Low levels of a harmonic trap with a soft Coulomb centre in two dimensions, bounded by tangent power laws

In the continuum in two dimensions, H = −½∇² + V(r) (ħ = 1, unit mass), with V(r) = r²/2 − 20/√(1 + r²). A level (n,ℓ) has n radial nodes and angular momentum ℓ. Bound (0,0), (0,1), (1,0), (0,2), (1,1), (0,3), (1,2), (0,4) and (3,0), with errors relative to each level's kinetic energy.

Bounds are rounded outwards (lower ones down, upper ones up). Errors and gaps come from the printed numbers.

Here V′ = r + 20r/(1 + r²)^(3/2) is positive, and V″ = 1 + 20/(1 + r²)^(3/2) − 60r²/(1 + r²)^(5/2). If V is a convex function of h(r), each tangent c + a h lies below V and bounds every level from below, by min–max. Concavity gives upper bounds. Any contact radius t is valid. The tables round the best t, and give the tangent's a and c, the level in the potential a h, and the bound that results. Errors are measured from the middle of the node count's intervals, in the last table.

For h = −1/r, rV″ + 2V′ = 3r + 60r/(1 + r²)^(3/2) − 60r³/(1 + r²)^(5/2) is positive, so V is convex in h. Then a = t³ + 20t³/(1 + t²)^(3/2) and c = 1.5t² − 20/√(1 + t²) + 20t²/(1 + t²)^(3/2). The Coulomb levels give E ≥ c − 0.5a²/N², with N = n + ℓ + 0.5. This is best where t³V′ = t⁴ + 20t⁴/(1 + t²)^(3/2) equals N².
level | N | t | a | c | level of a h | lower | error
(0,0) | 0.5 | 0.34 | 0.7064 | −16.800 | −0.998 | −17.80 | 102%
(0,1) | 1.5 | 0.65 | 3.512 | −11.155 | −2.741 | −13.90 | 44%
(1,0) | 1.5 | 0.65 | 3.512 | −11.155 | −2.741 | −13.90 | 107%
(0,2) | 2.5 | 0.91 | 6.851 | −6.849 | −3.755 | −10.61 | 25%
(1,1) | 2.5 | 0.91 | 6.851 | −6.849 | −3.755 | −10.61 | 70%
(0,3) | 3.5 | 1.17 | 10.387 | −3.432 | −4.404 | −7.84 | 17%
(1,2) | 3.5 | 1.17 | 10.387 | −3.432 | −4.404 | −7.84 | 49%
(0,4) | 4.5 | 1.44 | 14.069 | −0.601 | −4.887 | −5.49 | 12%
(3,0) | 3.5 | 1.17 | 10.387 | −3.432 | −4.404 | −7.84 | 100%

For h = r², rV″ − V′ = −60r³/(1 + r²)^(5/2) is negative, so V is concave in h. Then a = 0.5 + 10/(1 + t²)^(3/2) and c = −10(2 + 3t²)/(1 + t²)^(3/2). The oscillator gives E ≤ c + M√(0.5a), with M = 4n + 2ℓ + 2. This is best where t³V′ = t⁴ + 20t⁴/(1 + t²)^(3/2) equals 0.25M².
level | M | t | a | c | level of a h | upper | error
(0,0) | 2 | 0.51 | 7.570 | −19.656 | 3.891 | −15.76 | 15%
(0,1) | 4 | 0.78 | 5.402 | −18.753 | 6.574 | −12.17 | 14%
(1,0) | 6 | 1.04 | 3.830 | −17.464 | 8.303 | −9.16 | 24%
(0,2) | 6 | 1.04 | 3.830 | −17.464 | 8.303 | −9.16 | 12%
(1,1) | 8 | 1.31 | 2.73399 | −15.969 | 9.353 | −6.61 | 26%
(0,3) | 8 | 1.31 | 2.73399 | −15.969 | 9.353 | −6.61 | 11%
(1,2) | 10 | 1.57 | 2.0505 | −14.566 | 10.125 | −4.44 | 24%
(0,4) | 10 | 1.57 | 2.0505 | −14.566 | 10.125 | −4.44 | 8.9%
(3,0) | 14 | 2.1 | 1.2947 | −12.103 | 11.264 | −0.83 | 32%

For h = ln r, rV″ + V′ = 2r + 40r/(1 + r²)^(3/2) − 60r³/(1 + r²)^(5/2) is positive, so V is convex in h. Then a = t² + 20t²/(1 + t²)^(3/2) and c = 0.5t² + (−t² − 20t²/(1 + t²)^(3/2)) ln(t) − 20/√(1 + t²). By scaling, E ≥ c + a[ε − ½ ln(2a)], where ε is a node-count bound for −∇² + ln r.
level | ε | t | a | c | level of a h | lower | error
(0,0) | 0.5265 | 0.42 | 2.941 | −15.800 | −1.057 | −16.86 | 48%
(0,1) | 1.3861 | 0.7 | 5.878 | −14.043 | 0.905 | −13.14 | 19%
(1,0) | 1.6612 | 0.85 | 7.114 | −13.721 | 2.373 | −11.35 | 37%
(0,2) | 1.8443 | 0.97 | 7.900 | −13.645 | 3.668 | −9.98 | 8.9%
(1,1) | 2.0094 | 1.09 | 8.5296 | −13.662 | 5.041 | −8.63 | 23%
(0,3) | 2.1578 | 1.23 | 9.109 | −13.746 | 6.436 | −7.31 | 4.9%
(1,2) | 2.2758 | 1.35 | 9.5093 | −13.8471 | 7.6368 | −6.22 | 14%
(0,4) | 2.3962 | 1.5 | 9.9305 | −13.995 | 8.956 | −5.04 | 3.2%
(3,0) | 2.5154 | 1.65 | 10.304 | −14.165 | 10.330 | −3.84 | 25%

A validated node count gives the true levels. They are shown with the gap between the best bounds above, the uncertified kinetic energy and mean radius, and the local power 1 + rV″/V′ there:
level | E between | envelope gap | ⟨T⟩ | ⟨r⟩ | power
(0,0) | −16.019 and −16.018 | 63% | 1.74 | 0.473 | 1.49
(0,1) | −12.585 and −12.584 | 32% | 3.00 | 0.765 | 0.99
(1,0) | −10.018 and −10.017 | 60% | 3.62 | 1.01 | 0.68
(0,2) | −9.633 and −9.632 | 21% | 3.89 | 1.03 | 0.65
(1,1) | −7.691 and −7.690 | 48% | 4.17 | 1.27 | 0.47
(0,3) | −7.092 and −7.091 | 16% | 4.50 | 1.29 | 0.46
(1,2) | −5.574 and −5.573 | 38% | 4.67 | 1.52 | 0.39
(0,4) | −4.883 and −4.882 | 12% | 4.96 | 1.55 | 0.39
(3,0) | −2.525 and −2.524 | 57% | 5.31 | 1.94 | 0.44

Of the eight steps between these levels in order of energy, the envelopes prove (0,0) < (0,1), (0,1) < (1,0), (0,2) < (1,1), (0,3) < (1,2) and (0,4) < (3,0).